A positive trion: a lower bound from the local energy, built term by term

Particles 1, 2 and 3 move with masses 2.5, 2.5 and 1 and charges 1, 1 and −1, and their centre of mass is at rest. The distances of 1 and 2 from 3 are a and b, and from each other u. Throughout, ∇² stands for Σ∇ᵢ²/mᵢ and ∇f·∇g for Σ∇ᵢf·∇ᵢg/mᵢ, summed over the moving particles. E is the ground-state energy. In units with ħ = 1, in which the Coulomb energy of unit charges at unit distance is 1,
  H = −∇²/2 + V, with V = −1/a − 1/b + 1/u.
A large variational calculation gives E ≈ −0.379609 (computed), and the continuum starts at −5/14. The task is to prove a lower bound without a basis set.

Use Hylleraas's coordinates s = a + b, t = a − b and u. Let p = ab, and let c = (a² + b² − u²)/(2ab) be the cosine of the angle at 3. So V = 1/u − s/p, and the configurations are |t| ≤ u ≤ s. The lowest state is unique and has no nodes, so it is a function of s, t and u that is even in t. With Δ = ∇²,
  |∇s|² = 14/5 + 2c, |∇t|² = 14/5 − 2c, |∇u|² = 4/5, ∇s·∇t = 0, ∇s·∇u = 2s(1 − c)/(5u), ∇t·∇u = 2t(1 + c)/(5u), Δs = 14s/(5p), Δt = −14t/(5p), Δu = 8/(5u).

The local energy of φ = exp(−S) is
  W = Hφ/φ = V + ΔS/2 − |∇S|²/2.
For any state ψ of this form, integration by parts gives ⟨ψ|H − W|ψ⟩ = ∫|∇ψ − ψ∇φ/φ|²/2 ≥ 0, so E ≥ inf W (Barta's inequality). Here S must be finite inside the region. It may have cusps, but no kink across a surface, which would add a delta function to W. W is concave in the coefficients of S, so optimizing them is a convex problem with one constraint for each configuration, and only a few constraints are active. Adding a multiple of f to S changes W at the rate Δf/2 − ∇S·∇f. It can raise the best bound by at most its coefficient times the sum of these rates, weighted by the active constraints' Lagrange multipliers. Limits are for ε → 0⁺. Where W diverges, the constraint is that its leading coefficient is not negative, and the rates are those of that coefficient. The rates use the printed coefficients. Multipliers and optimized values are only computed. The multipliers add up to 1, apart from those where W diverges, and negligible ones are left out. “Proved” means that W ≥ the bound, with its denominators cleared, was verified rigorously for all configurations by Bernstein subdivision. Proved bounds are rounded down, and the gaps and their percentages come from the bounds and E as printed.

Start with S = αs + βu, for which
  W = (4β + 5)/(5u) − 7α²/5 − 2β²/5 − 2αβs(1 − c)/(5u) + (7α − 5)s/(5p) − α²c.
With β = 0 and α = 0.72, E ≥ −1.25 is proved, which leaves a gap of 0.87 to the computed E.
At the optimum, the active constraints are:
  (1) s = 2/ε, t = 1/ε, u = 1/ε (both far away, in line on the same side of 3): W → −2.4α² − 0.4β², multiplier 1
  (2) s = 5 + ε, t = 5, u = 5 (particle 2 at 3, in line on the same side of 3): εW → 2.8α − 2, multiplier 1.2

Each new term comes from a scan of simple ones, with constants sized from the variational wave function. Every candidate in turn is added, with all the coefficients roughly optimized, and one is picked by how much of the gap it closes, with a penalty for a long Δf. The other candidates shown are sampled afterwards, favouring those that gain, but leaving out any that beat it or nearly tie. Pairs of the candidates shown are tried too, though some may be skipped. A pair is kept only if it looks clearly better than those tried that include the term picked and have no tiny coefficient. The search also tries dropping a term that it added earlier, or changing any constant in it. These tries are reported only when they are adopted.

Round 1. About 90 candidates are tried for a term γf, including these:
  f = t²u/s², Δf = 8t²(1 + 2c)/(5s²u) + 4u(7 − 5c)/(5s²) + 12t²u(7 + 5c)/(5s⁴) − 56t²u/(5s²p).
  f = ln(2 + u), Δf = 8/(5u(2 + u)) − 4/(5(2 + u)²).
  f = st²/(s² + t²), Δf = 8s(s⁶ − 24s⁴t² + 5s⁴u² − 15s²t⁴ − 20s²t²u² + 10t⁶ + 15t⁴u²)/(5(s² + t²)³(s² − t²)).
  f = ln(100 + u²), Δf = 24/(5(100 + u²)) − 16u²/(5(100 + u²)²).
  f = ln(3 + a) + ln(3 + b), Δf = 14/(5a(3 + a)) − 7/(5(3 + a)²) + 14/(5b(3 + b)) − 7/(5(3 + b)²).
  f = ln(20 + u), Δf = 8/(5u(20 + u)) − 4/(5(20 + u)²).
With all the coefficients optimized again:
  f | rates at (1), (2) | weighted sum | best γ | bound
  t²u/s² | 0.86, −11 | −12 | −0.050 | −1.02
  ln(2 + u) | 0, 0 | 0 | no gain (meaning under about 1% of what is left to gain)
  st²/(s² + t²) | 0.41, −1.4 | −1.3 | −0.16 | −1.04
  ln(100 + u²) | 0, 0 | 0 | no gain
  ln(3 + a) + ln(3 + b) | 0, 0.93 | 1.1 | 2.9 | −0.63
  ln(20 + u) | 0, 0 | 0 | no gain
Keep ln(3 + a) + ln(3 + b), so that S = αs + βu + γ(ln(3 + a) + ln(3 + b)).
With γ = 3, β = 0.3 and α = −0.04, E ≥ −0.64 is proved, which leaves a gap of 0.26.
At the optimum, the active constraints are:
  (1) s = 5.22, t = 3.74, u = 3.74 (in line on the same side of 3): multiplier 0.76
  (2) s = 1/ε + 1.7, t = 1/ε, u = 1/ε + 1.7 (particle 1 far away, in line on opposite sides of 3): W → −2α²/5 − 4αβ/5 − 8αγ/77 − 2β²/5 − 8βγ/77 − 40γ²/847 + 28α/17 + 5480γ/14399 − 20/17, multiplier 0.24
Constraint (1) lies on u = t, where
  W = (4β + 5)/(5t) + 14γ/(5(3 + 0.5s + 0.5t)(s + t)) − 7γ/(10(3 + 0.5s + 0.5t)²) + 28γ/(5(6 + s − t)(s − t)) − 14γ/(5(6 + s − t)²) + 4(7α − 5)s/(5(s² − t²)) − 2(β + 0.5γ/(3 + 0.5s + 0.5t) − γ/(6 + s − t))²/5 − 12(α + 0.5γ/(3 + 0.5s + 0.5t) + γ/(6 + s − t))²/5.

Round 2. About 90 candidates are tried for a term δf, including these:
  f = t²/u, Δf = −8t²(1 + c)/(5u³) + 28/(5u) − 28t²/(5up) − 4c/u.
  f = st²/(s² + t²).
  f = t⁴/(2 + s)³, Δf = 24t²(7 − 5c)/(5(2 + s)³) − 56t⁴/(5p(2 + s)³) − 42st⁴/(5p(2 + s)⁴) + 24t⁴(7 + 5c)/(5(2 + s)⁵).
  f = t²/(10 + u²), Δf = 4(7 − 5c)/(5(10 + u²)) − 28t²/(5p(10 + u²)) − 8t²(5 + 2c)/(5(10 + u²)²) + 32t²u²/(5(10 + u²)³).
  f = 1/(30 + s + u), Δf = −8/(5u(30 + s + u)²) − 14s/(5p(30 + s + u)²) + 4(9 + 5c)/(5(30 + s + u)³) + 8s(1 − c)/(5u(30 + s + u)³).
With all the coefficients optimized again:
  f | rates at (1), (2) | weighted sum | best δ | bound
  t²/u | −3.5, 0.97 | −2.4 | −0.10 | −0.470
  st²/(s² + t²) | −1.1, 0.11 | −0.81 | −0.13 | −0.541
  t⁴/(2 + s)³ | −0.35, −2.5 | −0.87 | −0.027 | −0.623
  t²/(10 + u²) | −0.56, 0 | −0.43 | −0.43 | −0.520
  1/(30 + s + u) | 0.00033, 0 | 0.00025 | 350 | −0.605
Keep t²/u, so that S = αs + βu + γ(ln(3 + a) + ln(3 + b)) + δt²/u.
With δ = −0.1, γ = 1, β = 0.09 and α = 0.3, E ≥ −0.473 is proved, which leaves a gap of 0.093.
At the optimum, the active constraints are:
  (1) s = 6.91, t = 4.45, u = 5.28 (65° apart as seen from 3): multiplier 0.81
  (2) s = 2.34, t = 0, u = 1.83 (103° apart as seen from 3): multiplier 0.16
  (3) s = 0.8, t = 0, u = 0.8 (in line on opposite sides of 3): multiplier 0.03
Constraint (2) lies on t = 0, where
  W = 2δ(2u² − s²)/(s²u) + 4(7α − 5)/(5s) + (4β + 14δ + 5)/(5u) + 28γ/(5s(3 + 0.5s)) − 7γ/(5(3 + 0.5s)²) − 12(s² − u²)(α + γ/(3 + 0.5s))²/(5s²) − 2(αu/s + β + γu/(s(3 + 0.5s)))²/5.

Round 3. About 80 candidates are tried for a term ηf, including these:
  f = t²/(100 + u²), Δf = 4(7 − 5c)/(5(100 + u²)) − 28t²/(5p(100 + u²)) − 8t²(5 + 2c)/(5(100 + u²)²) + 32t²u²/(5(100 + u²)³).
  f = u/(20 + s)², Δf = 8/(5u(20 + s)²) + 8s(c − 1)/(5u(20 + s)³) − 28su/(5p(20 + s)³) + 12u(7 + 5c)/(5(20 + s)⁴).
  f = t²/(2 + s)², Δf = 4(7 − 5c)/(5(2 + s)²) − 28t²/(5p(2 + s)²) − 28st²/(5p(2 + s)³) + 12t²(7 + 5c)/(5(2 + s)⁴).
  f = ln(50 + t²), Δf = 4(7 − 5c)/(5(50 + t²)) − 28t²/(5p(50 + t²)) + 8t²(5c − 7)/(5(50 + t²)²).
  f = t²u/s².
  f = u²/(2 + s), Δf = 24/(5(2 + s)) + 8s(c − 1)/(5(2 + s)²) − 14su²/(5p(2 + s)²) + 4u²(7 + 5c)/(5(2 + s)³).
  f = t²/(20 + u)², Δf = 4(7 − 5c)/(5(20 + u)²) − 28t²/(5p(20 + u)²) − 16t²(2 + c)/(5u(20 + u)³) + 24t²/(5(20 + u)⁴).
With all the coefficients optimized again:
  f | rates at (1), (2), (3) | weighted sum | best η | bound
  t²/(100 + u²) | −0.024, 0.031, 0.048 | −0.013 | −0.34 | −0.467
  u/(20 + s)² | 0.00028, −0.00036, −0.00027 | 0.00016 | 23 | −0.467
  t²/(2 + s)² | 0.023, 0.17, 0.61 | 0.064 | 0.48 | −0.454
  ln(50 + t²) | −0.054, 0.065, 0.096 | −0.030 | −0.16 | −0.467
  t²u/s² | 0.51, 1.1, 6 | 0.77 | 0.020 | −0.458
  u²/(2 + s) | 0.32, −0.0073, −0.12 | 0.25 | 0.087 | −0.451
  t²/(20 + u)² | −0.0046, 0.0068, 0.011 | −0.0023 | −1.7 | −0.467
Keep u²/(2 + s), so that S = αs + βu + γ(ln(3 + a) + ln(3 + b)) + δt²/u + ηu²/(2 + s).
With η = 0.09, δ = −0.11, γ = 0.8, β = −0.06 and α = 0.372, E ≥ −0.452 is proved, which leaves a gap of 0.072.
At the optimum, the active constraints are:
  (1) s = 6.3, t = 3.62, u = 4.5 (62° apart as seen from 3): multiplier 0.83
  (2) s = 1/ε + 1.7, t = 1/ε, u = 1/ε + 1.7 (particle 1 far away, in line on opposite sides of 3): multiplier 0.15
  (3) s = 2.5, t = 0, u = 1.9 (99° apart as seen from 3): multiplier 0.02
  (4) s = ε, t = 0, u = ε (both at 3, in line on opposite sides of 3): εW → 5.6α + 0.8β + 28γ/15 + 4.8δ − 3, multiplier 0.042
Constraint (2) lies on s = 1/ε + ℓ, t = 1/ε, u = 1/ε + ℓ for some ℓ, where
  W → 2(7α − 14δ − 7η − 5)/(5ℓ) + 14γ/(5ℓ(3 + 0.5ℓ)) − 7γ/(10(3 + 0.5ℓ)²) − 2(α + β − δ + η + 0.5γ/(3 + 0.5ℓ))²/5 − 12(2δ − 0.5γ/(3 + 0.5ℓ))²/5.

Round 4. About 80 candidates are tried for a term ζf, including these:
  f = t²/s, Δf = 4(7 − 5c)/(5s) + 4t²(7 + 5c)/(5s³) − 42t²/(5sp).
  f = u/(5 + s), Δf = 8/(5u(5 + s)) + 4s(c − 1)/(5u(5 + s)²) − 14su/(5p(5 + s)²) + 4u(7 + 5c)/(5(5 + s)³).
  f = ln(30 + u²), Δf = 24/(5(30 + u²)) − 16u²/(5(30 + u²)²).
  f = t²u/s².
  f = u³/(5 + s)², Δf = 48u/(5(5 + s)²) + 24su(c − 1)/(5(5 + s)³) − 28su³/(5p(5 + s)³) + 12u³(7 + 5c)/(5(5 + s)⁴).
With all the coefficients optimized again:
  f | rates at (1), (2), (3), (4) | weighted sum | best ζ | bound
  t²/s | 0.20, −1.3, 1.2, 4.8 | 0.20 | 0.025 | −0.448
  u/(5 + s) | 0.032, 0, −0.019, 0.16 | 0.033 | 0.95 | −0.438
  ln(30 + u²) | 0.011, 0, 0.027, 0 | 0.0097 | 1.8 | −0.441
  t²u/s² | 0.62, −3.0, 0.95, 4.8 | 0.29 | 0.013 | −0.449
  u³/(5 + s)² | 0.21, −3.8, 0.052, 0 | −0.39 | −0.064 | −0.434
Keep u³/(5 + s)², so that S = αs + βu + γ(ln(3 + a) + ln(3 + b)) + δt²/u + ηu²/(2 + s) + ζu³/(5 + s)².
With ζ = −0.07, η = 0.22, δ = −0.11, γ = 0.8, β = −0.19 and α = 0.394, E ≥ −0.436 is proved, which leaves a gap of 0.056.
At the optimum, the active constraints are:
  (1) s = 6.62, t = 3.31, u = 4.27 (56° apart as seen from 3): multiplier 0.61
  (2) s = 9.5, t = 8.2, u = 9.5 (in line on opposite sides of 3): multiplier 0.18
  (3) s = 2.25, t = 0, u = 1.86 (112° apart as seen from 3): multiplier 0.14
  (4) s = 1/ε + 2.4, t = 1/ε, u = 1/ε (particle 1 far away, in line on the same side of 3): multiplier 0.07
  (5) s = ε, t = 0, u = ε (both at 3, in line on opposite sides of 3): εW → 5.6α + 0.8β + 28γ/15 + 4.8δ − 3, multiplier 0.0039
Constraint (4) lies on s = 1/ε + ℓ, t = 1/ε, u = 1/ε for some ℓ, where
  W → 2(7α − 14δ − 14ζ − 7η − 5)/(5ℓ) + 14γ/(5ℓ(3 + 0.5ℓ)) − 7γ/(10(3 + 0.5ℓ)²) − 2(β + δ + 3ζ + 2η − 0.5γ/(3 + 0.5ℓ))²/5 − 12(α − 2ζ − η + 0.5γ/(3 + 0.5ℓ))²/5.

Round 5. About 80 candidates are tried for a term κf, including these:
  f = ln(20 + u).
  f = t²u/(5 + s)², Δf = 8t²(2 + c)/(5u(5 + s)²) + 4u(7 − 5c)/(5(5 + s)²) − 28t²u/(5p(5 + s)²) + 8st²(c − 1)/(5u(5 + s)³) − 28st²u/(5p(5 + s)³) + 12t²u(7 + 5c)/(5(5 + s)⁴).
  f = ln(50 + t²).
  f = st²/(20 + s² + t²).
  f = t²/(2 + u)², Δf = 4(7 − 5c)/(5(2 + u)²) − 28t²/(5p(2 + u)²) − 16t²(2 + c)/(5u(2 + u)³) + 24t²/(5(2 + u)⁴).
  f = u/(20 + s), Δf = 8/(5u(20 + s)) + 4s(c − 1)/(5u(20 + s)²) − 14su/(5p(20 + s)²) + 4u(7 + 5c)/(5(20 + s)³).
  f = a²/(3 + a) + b²/(3 + b), Δf = 42/(5(3 + a)) − 42a/(5(3 + a)²) + 14a²/(5(3 + a)³) + 42/(5(3 + b)) − 42b/(5(3 + b)²) + 14b²/(5(3 + b)³).
With all the coefficients optimized again:
  f | rates at (1), (2), (3), (4), (5) | weighted sum | best κ | bound
  ln(20 + u) | 0.00351, −0.0137, 0.00267, 0, 0.04 | 0.00020 | no gain
  t²u/(5 + s)² | 0.11, −1.2, 0.13, −0.34, 0 | −0.15 | −0.034 | −0.433
  ln(50 + t²) | −0.0092, −0.11, 0.071, 0, 0 | −0.015 | −0.091 | −0.434
  st²/(20 + s² + t²) | −0.085, −0.50, 0.32, −0.52, 0 | −0.13 | −0.12 | −0.428
  t²/(2 + u)² | −0.017, −0.0094, 0.24, 0, 0 | 0.022 | no gain
  u/(20 + s) | 0.0090, −0.034, −0.0027, 0, 0.04 | −0.00085 | −3.1 | −0.433
  a²/(3 + a) + b²/(3 + b) | −0.45, 1.2, 1.0, −0.69, 0 | 0.033 | no gain
Keep st²/(20 + s² + t²), so that S = αs + βu + γ(ln(3 + a) + ln(3 + b)) + δt²/u + ηu²/(2 + s) + ζu³/(5 + s)² + κst²/(20 + s² + t²).
With κ = −0.1, ζ = −0.07, η = 0.23, δ = −0.08, γ = 0.85, β = −0.17 and α = 0.384, E ≥ −0.429 is proved, which leaves a gap of 0.049.
At the optimum, the active constraints are:
  (1) s = 3.61, t = 0, u = 2.57 (91° apart as seen from 3): multiplier 0.55
  (2) s = 1/ε + 2, t = 1/ε, u = 1/ε (particle 1 far away, in line on the same side of 3): multiplier 0.17
  (3) s = 10.9, t = 5.5, u = 5.8 (23° apart as seen from 3): multiplier 0.15
  (4) s = 16.2, t = 15, u = 16.2 (in line on opposite sides of 3): multiplier 0.13

Round 6. About 55 candidates are tried for a term νf, including these:
  f = t²/(20 + s), Δf = 4(7 − 5c)/(5(20 + s)) − 28t²/(5p(20 + s)) − 14st²/(5p(20 + s)²) + 4t²(7 + 5c)/(5(20 + s)³).
  f = u/(2 + s)², Δf = 8/(5u(2 + s)²) + 8s(c − 1)/(5u(2 + s)³) − 28su/(5p(2 + s)³) + 12u(7 + 5c)/(5(2 + s)⁴).
  f = t⁴/(5 + s)³, Δf = 24t²(7 − 5c)/(5(5 + s)³) − 56t⁴/(5p(5 + s)³) − 42st⁴/(5p(5 + s)⁴) + 24t⁴(7 + 5c)/(5(5 + s)⁵).
  f = t²/(2 + s)³, Δf = 4(7 − 5c)/(5(2 + s)³) − 28t²/(5p(2 + s)³) − 42st²/(5p(2 + s)⁴) + 24t²(7 + 5c)/(5(2 + s)⁵).
  f = ln(5 + t²), Δf = 4(7 − 5c)/(5(5 + t²)) − 28t²/(5p(5 + t²)) + 8t²(5c − 7)/(5(5 + t²)²).
With all the coefficients optimized again:
  f | rates at (1), (2), (3), (4) | weighted sum | best ν | bound
  t²/(20 + s) | 0.12, −2.0, 0.021, −0.88 | −0.39 | −0.047 | −0.421
  u/(2 + s)² | 0.012, 0, 0.012, −0.012 | 0.0068 | 0.24 | −0.427
  t⁴/(5 + s)³ | 0, −3.5, 0.10, −1.9 | −0.83 | −0.020 | −0.422
  t²/(2 + s)³ | 0.016, 0, 0.0067, −0.015 | 0.0079 | 0.54 | −0.424
  ln(5 + t²) | 0.57, 0, −0.073, −0.13 | 0.29 | 0.042 | −0.422
Keep t²/(20 + s), so that S = αs + βu + γ(ln(3 + a) + ln(3 + b)) + δt²/u + ηu²/(2 + s) + ζu³/(5 + s)² + κst²/(20 + s² + t²) + νt²/(20 + s).
With ν = −0.05, κ = −0.14, ζ = −0.07, η = 0.22, δ = −0.05, γ = 0.9, β = −0.13 and α = 0.361, E ≥ −0.422 is proved, which leaves a gap of 0.042.
At the optimum, the active constraints are:
  (1) s = 9.8, t = 6, u = 6 (in line on the same side of 3): multiplier 0.41
  (2) s = 3.6, t = 0, u = 2.8 (102° apart as seen from 3): multiplier 0.4
  (3) s = 3.71, t = 2.48, u = 3.71 (in line on opposite sides of 3): multiplier 0.11
  (4) s = 9.2, t = 8, u = 9.2 (in line on opposite sides of 3): multiplier 0.07
  (5) s = 1/ε + 3.8, t = 1/ε, u = 1/ε + 3.8 (particle 1 far away, in line on opposite sides of 3): multiplier 0.01

Round 7. Try other constants in the term u²/(2 + s), written as u²/(k + s):
  k = 0.3: −0.435
  k = 1: −0.428
  k = 5: −0.415
  k = 10: −0.447
Keep k = 5, so that S = αs + βu + γ(ln(3 + a) + ln(3 + b)) + δt²/u + ηu²/(5 + s) + ζu³/(5 + s)² + κst²/(20 + s² + t²) + νt²/(20 + s).
With ν = −0.05, κ = −0.18, ζ = −0.22, η = 0.536, δ = −0.044, γ = 0.7, β = −0.28 and α = 0.394, E ≥ −0.416 is proved, which leaves a gap of 0.036.
At the optimum, the active constraints are:
  (1) s = 3.78, t = 0, u = 2.73 (92° apart as seen from 3): multiplier 0.48
  (2) s = 16, t = 14.7, u = 15.46 (99° apart as seen from 3): multiplier 0.18
  (3) s = 8.1, t = 4.8, u = 4.8 (in line on the same side of 3): multiplier 0.15
  (4) s = 1/ε + 4, t = 1/ε, u = 1/ε + 3 (particle 1 far away, 120° apart as seen from 3): multiplier 0.1
  (5) s = 1/ε + 4, t = 1/ε, u = 1/ε (particle 1 far away, in line on the same side of 3): multiplier 0.06
  (6) s = 1/ε² + 1/ε, t = 1/ε, u = 1/ε (both far away, in line on the same side of 3): W → −2.4α² − 0.4β² − 0.8βδ − 0.4δ², multiplier 0.03
  (7) s = ε + ε², t = ε, u = ε (both at 3, in line on the same side of 3): ε²W → 2.8α + 14γ/15 − 5.6δ − 2, multiplier 0.014

Round 8. About 50 candidates are tried for a term τf, including these:
  f = ln(30 + u²).
  f = ln(2 + s − u), Δf = −8/(5u(2 + s − u)) + 14s/(5p(2 + s − u)) − 2(9 + 5c)/(5(2 + s − u)²) + 4s(1 − c)/(5u(2 + s − u)²).
  f = u²/(5 + s)³, Δf = 24/(5(5 + s)³) + 24s(c − 1)/(5(5 + s)⁴) − 42su²/(5p(5 + s)⁴) + 24u²(7 + 5c)/(5(5 + s)⁵).
  f = ln(200 + s²), Δf = 4(7 + 5c)/(5(200 + s²)) + 28s²/(5p(200 + s²)) − 8s²(7 + 5c)/(5(200 + s²)²).
  f = u²/(5 + s)², Δf = 24/(5(5 + s)²) + 16s(c − 1)/(5(5 + s)³) − 28su²/(5p(5 + s)³) + 12u²(7 + 5c)/(5(5 + s)⁴).
With all the coefficients optimized again:
  f | best τ | bound
  ln(30 + u²) | 1.5 | −0.407
  ln(2 + s − u) | no gain
  u²/(5 + s)³ | 1.6 | −0.414
  ln(200 + s²) | 0.42 | −0.412
  u²/(5 + s)² | no gain
Keep ln(30 + u²), so that S = αs + βu + γ(ln(3 + a) + ln(3 + b)) + δt²/u + ηu²/(5 + s) + ζu³/(5 + s)² + κst²/(20 + s² + t²) + νt²/(20 + s) + τ ln(30 + u²).
With τ = 1.5, ν = −0.07, κ = −0.18, ζ = −0.16, η = 0.444, δ = −0.039, γ = 0.86, β = −0.47 and α = 0.356, E ≥ −0.408 is proved, which leaves a gap of 0.028.

In all, S = 0.356s − 0.47u + 0.86(ln(3 + a) + ln(3 + b)) − 0.039t²/u + 0.444u²/(5 + s) − 0.16u³/(5 + s)² − 0.18st²/(20 + s² + t²) − 0.07t²/(20 + s) + 1.5 ln(30 + u²)
gives E ≥ −0.408. The gap is 3.3% of the first one, and 130% of the binding energy. Optimized, all the terms give −0.407, and leaving out one that was added earlier would give:
  without ln(3 + a) + ln(3 + b): −0.79
  without t²/u: −0.433
  without u²/(5 + s): −0.426
  without u³/(5 + s)²: −0.418
  without st²/(20 + s² + t²): −0.439
  without t²/(20 + s): −0.423